Electron capture from Be³⁺ (n = 4) into F⁸⁺ (n = 8)

An electron in ℝ³ has H = −½Δ − 9/r_A − 4/r_B in atomic units, with A and B fixed R apart. In ξ = (r_A+r_B)/R and η = (r_B−r_A)/R, the level 11nσ of FBe¹²⁺ has axial angular momentum m = 0, no node in ξ and 10 nodes in η, and 12oσ has one more in η (the names are those of the united atom). How close do their energies E come for 30 ≤ R ≤ 45?

Bounds are rounded outwards (lower ones down, upper ones up). Percentages and the tables' bounds on the gap come from the printed numbers.

A's n = 8 parabolic state with n₁ = 0, n₂ = 7 has E ≈ −81/128 − 4/R − 112/(3R²) − 9856/(27R³), and B's n = 4 state with n₂ = 3 has E ≈ −1/2 − 9/R − 81/(2R²) − 351/(2R³). To order 1/R these uncertified curves meet at 5/(17/128) = 37.6, and with all their terms at 37.3. Their combinations have 7 + 3 = 10 or 11 nodes in η.

With E = −2p²/R², 2r_Ar_B(H−E) is the sum of X = −∂(ξ²−1)∂ + p²(ξ²−1) − 13Rξ on ξ > 1 and Y = −∂(1−η²)∂ + p²(1−η²) − 5Rη on |η| < 1. Both levels use X's lowest eigenvalue α, with Y's eleventh or twelfth β. Those never coincide, so 11nσ and 12oσ can't cross. As α + β grows with p and vanishes at a level, the level is above a trial energy exactly when α + β > 0 there. On Laguerre and Legendre series, X and Y are diagonal plus a sum of squares. Dropping the squares beyond a cut gives exact floors under α and β, and zeroing the coefficients beyond it gives ceilings.
At R = 36.643 and p = 22.902, 11nσ has α ≤ −441.146 and β ≤ 441.142, so α + β ≤ −0.004, and 12oσ has α ≥ −441.147 and β ≥ 441.158, so α + β ≥ 0.011. In Y, 524.5(1−η²) − 183.2η crests at η = −0.17 with the value 540.5, 99.4 above 11nσ's β ≈ 441.1, so the electron has to tunnel from B to A.

At 36.643, cuts at N Laguerre and L Legendre terms give:
N | L | 11nσ | 12oσ | apart by at least | time
2 | 24 | [−1.01, −0.78] | [−0.82, −0.75] | overlap | 20 ms
3 | 27 | [−0.794, −0.781] | [−0.782, −0.777] | overlap | 20 ms
3 | 30 | [−0.78174, −0.78125] | [−0.78131, −0.78112] | overlap | 30 ms
3 | 33 | [−0.781322, −0.781270] | [−0.781272, −0.781222] | overlap | 30 ms
4 | 33 | [−0.7812760, −0.7812716] | [−0.7812273, −0.7812233] | 0.0000443 | 30 ms
4 | 36 | [−0.7812726, −0.7812722] | [−0.7812244, −0.7812240] | 0.0000478 | 30 ms

From 30 to 45 the two trade places. The last column has each one's probability (uncertified) of being on B's side of the crest in Y's potential.
R | 11nσ | 12oσ | gap ≤ | on B
30 | [−0.857, −0.856] | [−0.833, −0.832] | 0.025 | 0.99, 0.01
36.6 | [−0.78164, −0.78163] | [−0.78149, −0.78148] | 0.00016 | 0.97, 0.03
36.63 | [−0.781375, −0.781374] | [−0.781311, −0.781310] | 6.5×10⁻⁵ | 0.82, 0.18
36.643 | [−0.78127229, −0.78127228] | [−0.78122406, −0.78122405] | 4.83×10⁻⁵ | 0.49, 0.51
36.655 | [−0.781193, −0.781192] | [−0.781130, −0.781129] | 6.4×10⁻⁵ | 0.18, 0.82
36.68 | [−0.78105, −0.78104] | [−0.78092, −0.78091] | 0.00014 | 0.03, 0.97
45 | [−0.746, −0.745] | [−0.723, −0.722] | 0.024 | <0.01, >0.99

A table says nothing between its rows, but the product RE falls as R grows, by the virial theorem. So on a stretch [x, y] the gap is at least (y × 12oσ's floor at y − x × 11nσ's ceiling at x)/y. For instance,
on [43.7, 45], (43.7×0.75 − 45×0.723)/45 ≥ 0.00533;
on [42.6, 43.7], (42.6×0.753 − 43.7×0.731)/43.7 ≥ 0.00304;
on [41.62, 42.6], (41.62×0.757 − 42.6×0.737)/42.6 ≥ 0.00258;
on [36.6438, 36.6448], (36.6438×0.781266 − 36.6448×0.781211)/36.6448 ≥ 3.36×10⁻⁵;
on [36.6428, 36.6438], (36.6428×0.781273 − 36.6438×0.781219)/36.6438 ≥ 3.26×10⁻⁵;
on [36.6418, 36.6428], (36.6418×0.781281 − 36.6428×0.781226)/36.6428 ≥ 3.36×10⁻⁵;
on [30.6, 31.56], (30.6×0.848 − 31.56×0.818)/31.56 ≥ 0.00420;
on [30, 30.6], (30×0.856 − 30.6×0.827)/30.6 ≥ 0.0122.
97 stretches prove a gap of at least 3.00×10⁻⁵, 157 stretches (6.5 s) prove 4.50×10⁻⁵, and 264 stretches (11 s) prove 4.75×10⁻⁵. So the least gap is in [4.75×10⁻⁵, 4.83×10⁻⁵], which fixes it to 1.7%; its top end is 0.0097% of Be³⁺'s n = 4 binding energy.

The slopes of the two series differ by 5/R² + 6.33/R³ − 569/R⁴ = 0.00354 at R = 36.6. With that, Landau–Zener theory (no bound) gives even odds of capture in one passage at the radial speed π(4.83×10⁻⁵)²/(2 ln 2 × 0.00354) = 1.5×10⁻⁶.